The best shape of cluster for the spinless t–V model on a two-dimensional net with four-rings, hexagons and three sites per cell at n = 1/2

Spinless fermions move on an infinite two-dimensional lattice with sites A, B and C in each cell. Each cell's bonds, with the far end's cell offset in brackets, are of two types:
  α: A–C, B–C, A–C(0,1), C–B(0,1)
  β: A–B(1,1)
Coordination numbers are 3 for A and B, and 4 for C.

  H = Σ_bonds [−t T_ij + V q_i q_j],

with T_ij = c†_i c_j + h.c. and q_i = n_i − ½. Here t = 1 and V = 4. There are n = 1/2 fermions per site, or 3/2 per cell, and e is the ground-state energy per site.

Which of these clusters of five sites gives the highest lower bound on e? Sites are named by position, so B10 is site B of cell (1,0).
  (a) A00 C00 A01 C01 B12
  (b) A00 C00 C01 C10 B11
  (c) A00 C00 B10 C10 B11
  (d) A00 C00 A01 C01 B11
  (e) A00 A01 B01 C01 B11
  (f) A00 A01 C01 B11 B12
  (g) A00 C00 B01 C01 B11

Bounds are rounded outwards (lower ones down, upper ones up), and a tiny safety margin can shift even round values. Gaps come from the printed numbers.

Averaging a ground state over the lattice's symmetries keeps its energy and gives equivalent terms equal means. The equivalent sites are A ~ B. So if a cluster operator h has the same total coefficient, for each type of term, as one cell of H, then 3e = ⟨h⟩, which is at least the lowest level λ of h over all sectors of particle number. Particle–hole symmetry makes a chemical potential unnecessary. A cluster's means refer to the lowest state of h, or to a mixture if there are several. A cell has four α bonds and one β bond, so with the sites numbered as listed, equal weights are:
cluster | bonds | shape | weight of a bond (α, β) | of a site (A, C)
(a) | α 12 14 34, β 35 | path | 4/3, 1 | 2/3, 1/2
(b) | α 12 13 45, β 15 | tree | 4/3, 1 | 1, 1/3
(c) | α 12 34 45, β 15 | path | 4/3, 1 | 2/3, 1/2
(d) | α 12 14 34, β 15 | tree | 4/3, 1 | 2/3, 1/2
(e) | α 14 24 34, β 15 | tree | 4/3, 1 | 1/2, 1
(f) | α 13 23, β 14 25 | path | 2, 1/2 | 1/2, 1
(g) | α 12 14 23 34, β 15 | 4-ring, one dangling site | 1, 1 | 2/3, 1/2

Upper bounds come from trial states. Uncorrelated sites, filled at random, have energy 0. A Hartree–Fock state in a doubled cell (densities that differ by up to 0.94 on equivalent sites) gives e ≤ −1.8341. Separate strips holding 14/15 of the bonds, in matrix-product states of bond dimension 20, give e ≤ −1.5385. A gap is the distance from a lower bound to −1.8341, relative to the energy 1.8341 gained over the uncorrelated sites.

N lists the particle numbers in one optimal mixture, with uncertified probabilities.
cluster | equal weights | optimized weights | gap | N | seconds
(a) | −2.1870 | −2.1448 | 17% | 2 (0.50), 3 (0.50) | <0.1
(b) | −2.1979 | −2.0454 | 12% | 1 (0.03), 2 (0.47), 3 (0.47), 4 (0.03) | <0.1
(c) | −2.2411 | −2.1685 | 18% | 2 (0.50), 3 (0.50) | <0.1
(d) | −2.1389 | −2.0105 | 9.6% | 1 (0.02), 2 (0.48), 3 (0.48), 4 (0.02) | <0.1
(e) | −2.0793 | −2.0400 | 11% | 2 (0.50), 3 (0.50) | <0.1
(f) | −2.1697 | −2.1697 | 18% | 2 (0.50), 3 (0.50) | <0.1
(g) | −1.9900 | −1.9446 | 6.0% | 2 (0.496), 3 (0.495), others (0.009) | <0.1

Cluster (g) is best either way. Here a cluster with more bonds always gives the better optimized bound. Reweighting helps (b) most, by 0.1525.

The weights of (d) round to
  h = −1.98 T_12 − 1.03 T_14 − 0.99 T_34 − T_15 + 2.99 q_1 q_2 + 13.56 q_1 q_4 − 0.55 q_3 q_4 + 4 q_1 q_5.
With 0, 1, 2, … fermions the lowest levels are about 5.00, −6.035, −6.031, −6.031, −6.035, 5.00. The proved minimum gives e ≥ −6.0354/3 = −2.0118. A separate certificate, not shown, has less rounded coefficients, and its own minimum over all particle numbers gives −2.0105.

For (g), h is the sum over rows of the coefficient times the average of the operators.
operators | equal share | mean at equal shares (uncertified) | optimized coefficient, rounded
T_ij on α bonds, total −4:
  T_12, T_14 | 1/2 | 0.24 | −2.44
  T_23, T_34 | 1/2 | 0.40 | −1.56
q_i q_j on α bonds, total 16:
  q_1 q_2, q_1 q_4 | 1/2 | −0.19 | 16.55
  q_2 q_3, q_3 q_4 | 1/2 | −0.22 | −0.55
The terms that leave no choice add −T_15 + 4 q_1 q_5.
The levels are about 5.00, −5.831, −5.834, −5.834, −5.831, 5.00. The proved minimum gives e ≥ −5.8338/3 = −1.9446. Equal weights let ⟨T_23⟩ exceed ⟨T_12⟩ by 0.16, and the optimum brings both to about 0.32.

The gap 0.1105 of (g) splits among the terms of H by the difference of their uncertified means:
term | coefficient per site | mean in the bound | in the best trial state | part of the gap
T_ij on α bonds | −4/3 | 0.3180 | 0.1819 | 0.181
T_ij on β bonds | −1/3 | 0.2565 | 0.2363 | 0.007
q_i q_j on α bonds | 16/3 | −0.2140 | −0.2255 | −0.061
q_i q_j on β bonds | 4/3 | −0.2203 | −0.2326 | −0.016

Two shapes can share H, each adding its own λ. Pairing (g) with (a), (b), (c), (d), (e) or (f) gains nothing at this precision.

Result: −1.9446 ≤ e ≤ −1.8341, a gap of 6.0%. The lower bound comes from cluster (g), as worked above.

With V set to zero, the optimized bounds become (a) −1.1123, (b) −1.0001, (c) −1.1241, (d) −1.0001, (e) −1.0420, (f) −1.1241 and (g) −0.9024, so the lead is unchanged.